Partition function of an Ising antiferromagnet on an antiprism over a 5-gon

Spins σ = ±1 on sites a to j have H = −ΣJσσ′ over 20 bonds.
J = −1: ab, ac, ai, aj, bc, bd, bj, cd, ce, de, df, ef, eg, fg, fh, gh, gi, hi, hj, ij
Bound ln Z at kT = 2.

Bounds are rounded outwards (lower ones down, upper ones up), and the gaps between them come from the printed numbers.

As a trial state, keep only the tree ac, ai, bd, bj, de, eg, fh, gi, hj. Correlations multiply along it, with t = tanh(1/2) = 0.4621, so the other bonds' J⟨σσ⟩ are: ab via iged, t⁵; aj via igedb, −t⁶; bc via degia, −t⁶; cd via aige, t⁵; ce via aig, −t⁴; df via bjh, −t⁴; ef via dbjh, t⁵; fg via hjbde, −t⁶; gh via edbj, t⁵; hi via jbdeg, −t⁶; ij via gedb, t⁵. Gibbs–Bogoliubov adds (−2t⁴ + 5t⁵ − 4t⁶)/T to 10 ln 2 + 9 ln cosh(1/2), so ln Z ≥ 8.000. Retuning the tree's correlations gives 8.003, with de moving most, to −0.52.

If a random tree contains each bond with probability ρ, then H is the mean of tree models with couplings J/ρ, and convexity bounds ln Z from above. With the three trees
aj, bj, ce, de, eg, fg, fh, hi, hj
ac, ai, bd, bj, cd, df, ef, eg, hi
ab, ai, bc, cd, de, fh, gh, gi, ij
equally likely, ln Z ≤ 10 ln 2 + (13/3) ln cosh(3/2) + (14/3) ln cosh(3/4) ≤ 11.844. Over all 30,250 spanning trees, ρ is the effective resistance: 47/110 on ab, aj, bc, cd, de, ef, fg, gh, hi, ij; 26/55 on ac, ai, bd, bj, ce, df, eg, fh, gi, hj. That gives 11.625.

Any n sites can hold Σρ ≤ n − 1, and within that limit the best ρ evens out |J|/ρ. The densest part is the whole graph, with Σ|J| = 20 for nine tree bonds. So ln Z ≤ 10 ln 2 + 9 ln cosh(10/9) ≤ 11.620, whatever the signs.

Splitting Z by the relative signs of some spins merges them into one, which feels the sum of their fields. Each line bounds one branch's ln Z with its own best ρ, after any constant ΣJσσ′/T among the merged spins.
a = b: field −2c − d − i − 2j; −1/2 + 9 ln 2 + 8 ln cosh(19/16) ≤ 10.4047
a = −b: field d − i; 1/2 + 9 ln 2 + 8 ln cosh(15/16) ≤ 9.8346
a = b = c: field −2d − e − i − 2j; −3/2 + 8 ln 2 + 7 ln cosh(17/14) ≤ 8.285
a = b = −c: field e − i − 2j; 1/2 + 8 ln 2 + 6 ln cosh(13/12) + ln cosh(1) ≤ 9.471
a = −b = c: field −e − i; 1/2 + 8 ln 2 + 7 ln cosh(13/14) ≤ 8.709
a = −b = −c: field 2d + e − i; 1/2 + 8 ln 2 + 6 ln cosh(13/12) + ln cosh(1) ≤ 9.471
a = b = c = g: field −2d − 2e − f − h − 2i − 2j; −3/2 + 7 ln 2 + 6 ln cosh(17/12) ≤ 8.037
a = b = c = −g: field −2d + f + h − 2j; −3/2 + 7 ln 2 + 4 ln cosh(9/8) + 2 ln cosh(1) ≤ 6.348
a = b = −c = g: field −f − h − 2i − 2j; 1/2 + 7 ln 2 + 3 ln cosh(4/3) + ln cosh(1) + 2 ln cosh(3/4) ≤ 8.425
a = b = −c = −g: field 2e + f + h − 2j; 1/2 + 7 ln 2 + 4 ln cosh(9/8) + 2 ln cosh(1) ≤ 8.348
a = −b = c = g: field −2e − f − h − 2i; 1/2 + 7 ln 2 + 4 ln cosh(9/8) + 2 ln cosh(1) ≤ 8.348
a = −b = c = −g: field f + h; 1/2 + 7 ln 2 + 6 ln cosh(3/4) ≤ 6.902
a = −b = −c = g: field 2d − f − h − 2i; 1/2 + 7 ln 2 + 4 ln cosh(9/8) + 2 ln cosh(1) ≤ 8.348
a = −b = −c = −g: field 2d + 2e + f + h; 1/2 + 7 ln 2 + 3 ln cosh(4/3) + ln cosh(1) + 2 ln cosh(3/4) ≤ 8.425
The table sums Z over these branches and those of further splits, giving each its own retuned tree for the lower bound. The spins are picked greedily for the upper bound, in an untimed search. Gaps are relative to ln Z − 10 ln 2, which by enumeration is 1.680.
spins merged | ln Z ≥ | ln Z ≤ | gap | time
ab | 8.238 | 10.853 | 156% | 0.1 s
abc | 8.276 | 10.491 | 132% | 0.2 s
abcg | 8.383 | 10.183 | 107% | 0.3 s
abcgf | 8.473 | 9.512 | 62% | 0.5 s
abcgfd | 8.522 | 9.160 | 38% | 0.6 s
abcgfdi | 8.554 | 8.836 | 17% | 1 s

Of ten rings of 3 bonds, all are frustrated; of ten rings of 4 bonds, none is frustrated. Enumeration gives the levels −8 (×50), −4 (×320), 0 (×372), 4 (×170), … and ln Z = 8.611. Bethe's choice ρ = 1 gives 9.334, which the bounds already show to be too high. At other temperatures, without branching, ln Z is bounded as follows.
T | tree ≥ | exact | reweighted ≤
8 | 7.00 | 7.07 | 7.28
4 | 7.20 | 7.43 | 8.26
1 | 10.80 | 12.03 | 20.80
1/2 | 18.19 | 19.91 | 40.70